An electron in a layer with a Coulomb-like wall potential, an electric field, a magnetic field and a Robin wall: local-energy bounds

In effective atomic units, H = −½ d²/dz² − 1/z − ½z + 0.125z² acts in the 1D continuum region 0 < z < 3, with ψ = 0 at z = 0 and ∂ψ/∂z = −½ψ at z = 3. The electric force is 0.5, towards the right wall. A magnetic field B = 0.5 lies in the plane of the walls, and the momentum along them centres its parabola at z = 0. Bound E, the lowest level, from both sides.

Bounds are rounded outwards (lower ones down, upper ones up). Gaps come from the printed numbers.

Put z = 3x and write ψ = f(x). On 0 < x < 1,
  Hf = [−4x f″ − (24 + 108x² − 81x³)f]/(72x).
The boundary conditions are f(0) = 0 and f′(1) = −(3/2)f(1). If f > 0 inside, E lies between the extremes of the local energy e = Hf/f (Barta). For e to stay finite, f needs f″(0) = −6f′(0).

For f = a₀ + a₁x + a₂x² + a₃x³ that means a₀ = 0, 3a₁ + a₂ = 0 and 3a₀ + 5a₁ + 7a₂ + 9a₃ = 0, so f = 9x − 27x² + 16x³ = x(9 − 27x + 16x²). It has a zero between 0 and 1/2, since f(1/2) = −1/4, and gives no bound.

Degree 7 allows:
  f = x(26 − 78x + 143x² − 188x³ + 159x⁴ − 75x⁵ + 15x⁶) = 26x − 78x² + 143x³ − 188x⁴ + 159x⁵ − 75x⁶ + 15x⁷,
  f′ = 26 − 156x + 429x² − 752x³ + 795x⁴ − 450x⁵ + 105x⁶,
  f″ = −156 + 858x − 2256x² + 3180x³ − 2250x⁴ + 630x⁵,
  72x·Hf = −1560x² + 2784x³ + 2322x⁴ − 16578x⁵ + 31167x⁶ − 32760x⁷ + 20979x⁸ − 7695x⁹ + 1215x¹⁰,
  e = (−520 + 928x + 774x² − 5526x³ + 10389x⁴ − 10920x⁵ + 6993x⁶ − 2565x⁷ + 405x⁸)/(624 − 1872x + 3432x² − 4512x³ + 3816x⁴ − 1800x⁵ + 360x⁶).
Expand both polynomials in x^j(1 − x)^(8 − j):
j | numerator | denominator | ratio
0 | −520 | 624 | −0.833
1 | −3232 | 3120 | −1.036
2 | −7290 | 7800 | −0.935
3 | −10514 | 11712 | −0.898
4 | −9551 | 10896 | −0.877
5 | −5784 | 6408 | −0.903
6 | −2155 | 2376 | −0.907
7 | −433 | 504 | −0.859
8 | −42 | 48 | −0.875
The denominators are positive, so f has no other zero and e is a weighted mean of the ratios. Rows 1 and 0 prove −1.036 ≤ E ≤ −0.833. Subdivision sharpens that to −0.941 ≤ E ≤ −0.833, with e least near x = 0.25.

Degree 9 does better:
  f = x(28 − 84x + 159x² − 244x³ + 286x⁴ − 238x⁵ + 133x⁶ − 45x⁷ + 7x⁸) = 28x − 84x² + 159x³ − 244x⁴ + 286x⁵ − 238x⁶ + 133x⁷ − 45x⁸ + 7x⁹,
  f′ = 28 − 168x + 477x² − 976x³ + 1430x⁴ − 1428x⁵ + 931x⁶ − 360x⁷ + 63x⁸,
  f″ = −168 + 954x − 2928x² + 5720x³ − 7140x⁴ + 5586x⁵ − 2520x⁶ + 504x⁷,
  72x·Hf = −1800x² + 4872x³ − 5684x⁴ − 2280x⁵ + 22599x⁶ − 43764x⁷ + 47934x⁸ − 33810x⁹ + 15633x¹⁰ − 4401x¹¹ + 567x¹²,
  e = (−1800 + 4872x − 5684x² − 2280x³ + 22599x⁴ − 43764x⁵ + 47934x⁶ − 33810x⁷ + 15633x⁸ − 4401x⁹ + 567x¹⁰)/(2016 − 6048x + 11448x² − 17568x³ + 20592x⁴ − 17136x⁵ + 9576x⁶ − 3240x⁷ + 504x⁸).
Expand both polynomials in x^j(1 − x)^(10 − j):
j | numerator | denominator | ratio
0 | −1800 | 2016 | −0.8929
1 | −13128 | 14112 | −0.9303
2 | −42836 | 47736 | −0.8974
3 | −88360 | 98208 | −0.8997
4 | −121265 | 133488 | −0.9084
5 | −114082 | 124560 | −0.9159
6 | −73709 | 80568 | −0.9149
7 | −32590 | 35640 | −0.9144
8 | −9488 | 10368 | −0.9151
9 | −1639 | 1800 | −0.9106
10 | −134 | 144 | −0.9306
Rows 10 and 0, rounded outwards, prove −0.9306 ≤ E ≤ −0.8928.

The next level is Δ ≈ 0.956 higher. Polynomials fitted to flatten e about a numerical solution's energy, checked exactly, give:
degree | lower | upper | gap/Δ | seconds
5 | −1.07 | −0.61 | 0.48 | 0.007
7 | −0.930 | −0.890 | 0.042 | 0.01
9 | −0.9117 | −0.9095 | 0.0023 | 0.01
11 | −0.910693 | −0.910614 | 8.3e-5 | 0.02
14 | −0.91065409 | −0.91065368 | 4.3e-7 | 0.02

At E ≈ −0.9107 the eigenfunction's series begins x − 3x² + 5.73x³ − 9.21x⁴ + 12.5x⁵, and f/28 begins x − 3x² + 5.68x³ − 8.71x⁴ + 10.2x⁵. The printed f of degree 9 has ⟨z⟩ ≈ 1.482, against 1.488 for the eigenfunction (both uncertified). Its bounds are 0.040 Δ apart, while its mean energy is only 1.6e-5 Δ above E (from unrounded values).

Local-energy bounds on the same level as the outer wall moves:
outer wall's z | lower | upper
2.1 | −0.88958 | −0.88957
2.7 | −0.91191 | −0.91190
3 | −0.91066 | −0.91065
3.9 | −0.89591 | −0.89590
Enlarging the cavity from 2.7 to 3 raises the level, which couldn't happen with ψ = 0 on that wall.